Band minimum with Rashba spin–orbit coupling and a Zeeman term, in a centred rectangular lattice with plane group cm

A spin-½ particle in the infinite plane has H = p² + p₁σy − p₂σx + 0.6 σz + V, where p₁ and p₂ are the components of −i∇ along ∇x and across it (on the side of ∇y), and

V = 1.5 C₁ + 0.4 C₂ + 0.5 C₃
C₁ = cos x cos y
C₂ = cos 2y
C₃ = sin 2y

The coordinates are the phases bᵢ·r of the conventional cell's reciprocal basis, so ∇² = ∂x² + 0.75∂y², with energies in units of ħ²b₁²/2m. Reciprocal vectors G = (h, j) have integer entries with h + j even, and |G|² = h² + 0.75j². Bound its least energy E₁ over all Bloch vectors. Γ is the point k = 0.

Bounds are rounded outwards (lower ones down, upper ones up), and squared distances are rounded up. Percentages come from the printed numbers.

Term by term V ≥ −(1.5×1 + 0.4×1 + 0.5×1) = −2.4, and subdividing the cell proves V ≥ v = −1.58. First bound E₀, the least energy of p² + V, whose eigenfunction is positive and so fully symmetric.

function | t = p² | mean square
f₁ = 1 | 0 | 1
f₂ = cos x cos y | 1.75 | 1/4
f₃ = cos x sin y | 1.75 | 1/4
f₄ = cos 2y | 3 | 1/2
f₅ = sin 2y | 3 | 1/2
f₆ = cos 2x | 4 | 1/2
f₇ = cos 2x cos 2y | 7 | 1/4
f₈ = cos x cos 3y | 7.75 | 1/4
f₉ = cos x sin 3y | 7.75 | 1/4

C₁f₁ = f₂
C₂f₁ = f₄
C₃f₁ = f₅
Vf₁ = 1.5 f₂ + 0.4 f₄ + 0.5 f₅
C₁f₂ = (1/4) f₁ + (1/4) f₄ + (1/4) f₆ + (1/4) f₇
C₂f₂ = (1/2) f₂ + (1/2) f₈
C₃f₂ = (1/2) f₃ + (1/2) f₉
Vf₂ = 0.375 f₁ + 0.2 f₂ + 0.25 f₃ + 0.375 f₄ + 0.375 f₆ + 0.375 f₇ + 0.2 f₈ + 0.25 f₉

Orthogonal to f₁ and f₂, p² + V ≥ t + v ≥ 1.75 − 1.58 = 0.17. So E = −0.352 is a lower bound if the Schur complement of p² + V − E on f₁ and f₂ is nonnegative. Each other function lowers that by at most the product of its couplings over t + v − E, which leaves [[a, b], [b, c]], with
a = 0.352 − 0.205/1.772 ≥ 0.2363
c = 0.5755 − 0.015625/0.522 − 0.0703125/1.772 − 0.0703125/2.772 − (9/256)/5.772 − 0.025625/6.522 ≥ 0.4705
|b| = |0.375 − 0.075/1.772| ≤ 0.3327
As a > 0 and ac ≥ b², E₀ ≥ −0.352. From above, f₁ + u f₂ has energy (0.75 u + 0.4875 u²)/(1 + 0.25 u²), and u = −0.68 gives E₀ ≤ −0.255. More functions give −0.3140 ≤ E₀ ≤ −0.3139.

Without V the least energy is min [p² − √(p² + 0.36)] = −0.6, so E₁ ≥ −2.180. Multiplying the minimizing spinor plane wave by that eigenfunction gives E₁ ≤ E₀ − 0.6 ≤ −0.913. Completing squares, H = (p₁ + 0.5σy)² + (p₂ − 0.5σx)² − 0.5 + 0.6σz + V. A gauge field, even a matrix one, can't bring the kinetic energy below that of the spinor's modulus, so this diamagnetic inequality gives E₁ ≥ E₀ − 0.5 − 0.6 ≥ −1.414. Or give a share s of p² to the spin terms and the rest to V, and add the two parts' least energies. These rows include the best of s = 0.1, 0.2, …, 0.9:

s | spin part ≥ | lattice part ≥ | E₁ ≥
0.3 | −0.942 | −0.413 | −1.355
0.5 | −0.680 | −0.521 | −1.201
0.7 | −0.610 | −0.701 | −1.311

V's symmetries, with the spin turned to match and time reversed for each reflection, leave 1/2 of the zone, a quadrilateral with corners (7/8, 0), (1/8, 1), (−1/8, 1) and (−7/8, 0). Keep 82 spinor waves, and use H ≥ p² − |p| − 2.18 on the rest, with |p| ≥ |G| − max |k|, in a Schur complement at energy 0.8, to get a lower matrix. Cut the domain into cells, and let μ be the lower matrix's least eigenvalue at k, which is at most the lowest band there. For any point c, μ − |k − c|² is concave in k, so its least value at the corners bounds the whole cell. With rounded entries, eight triangles give E₁ ≥ −1.181:

corners | μ there | c | squared distance to c | least difference
(−1/16, 1/2), (−1/8, 1), (−1/2, 1/2) | −0.991, −0.955, −0.985 | (−0.27, 0.67) | 0.065, 0.103, 0.075 | −1.060
(0, 0), (−1/2, 1/2), (−7/8, 0) | −1.012, −0.985, −0.937 | (−0.39, 0.02) | 0.153, 0.185, 0.236 | −1.173
(0, 0), (−1/16, 1/2), (−1/2, 1/2) | −1.012, −0.991, −0.985 | (−0.23, 0.23) | 0.093, 0.083, 0.128 | −1.113
(3/8, 1/2), (−1/8, 1), (0, 0) | −0.985, −0.955, −1.012 | (−0.06, 0.46) | 0.191, 0.223, 0.163 | −1.178
(3/8, 1/2), (1/8, 1), (−1/8, 1) | −0.985, −0.937, −0.955 | (0.14, 0.73) | 0.095, 0.055, 0.125 | −1.080
(1/2, 1/2), (1/8, 1), (3/8, 1/2) | −0.985, −0.937, −0.985 | (0.34, 0.71) | 0.059, 0.110, 0.035 | −1.047
(7/8, 0), (3/8, 1/2), (0, 0) | −0.955, −0.985, −1.012 | (0.4, 0) | 0.226, 0.189, 0.160 | −1.181
(7/8, 0), (1/2, 1/2), (3/8, 1/2) | −0.955, −0.985, −0.985 | (0.61, 0.27) | 0.125, 0.052, 0.095 | −1.080

Ritz's value at about (0.137, 0), found by the bisection below, gives E₁ ≤ −1.012533. The slack is the distance to the best upper bound, as a share of E₀ − E₁ ≈ 0.699. Now bisect the worst cell repeatedly, each half keeping its parent's bound if that is better. Here the corner values and distances aren't rounded.

method | E₁ ≥ | slack | time
diamagnetic | −1.414 | 57% | –
sharing, s = 0.5 | −1.201 | 27% | –
two triangles | −1.712 | 100% | 13 ms
eight triangles | −1.176 | 23% | 76 ms
30 triangles | −1.036 | 3.4% | 0.3 s
120 triangles | −1.01293 | 0.057% | 1.1 s
500 triangles | −1.012534 | 0.00014% | 5.1 s

So −1.012534 ≤ E₁ ≤ −1.012533. At Γ the band is at least −1.0113, so the minimum isn't there. The spin terms gain between 1.16 and 1.17 times what they do without V. At other couplings:

spin–orbit terms times | E₀ − E₁ | without V | a near-best k
0.5 | [0.620, 0.621] | 0.600 | (0.003, 0)
1 | [0.698, 0.699] | 0.600 | (0.14, 0)
1.5 | [1.017, 1.018] | 0.723 | (0.80, 0)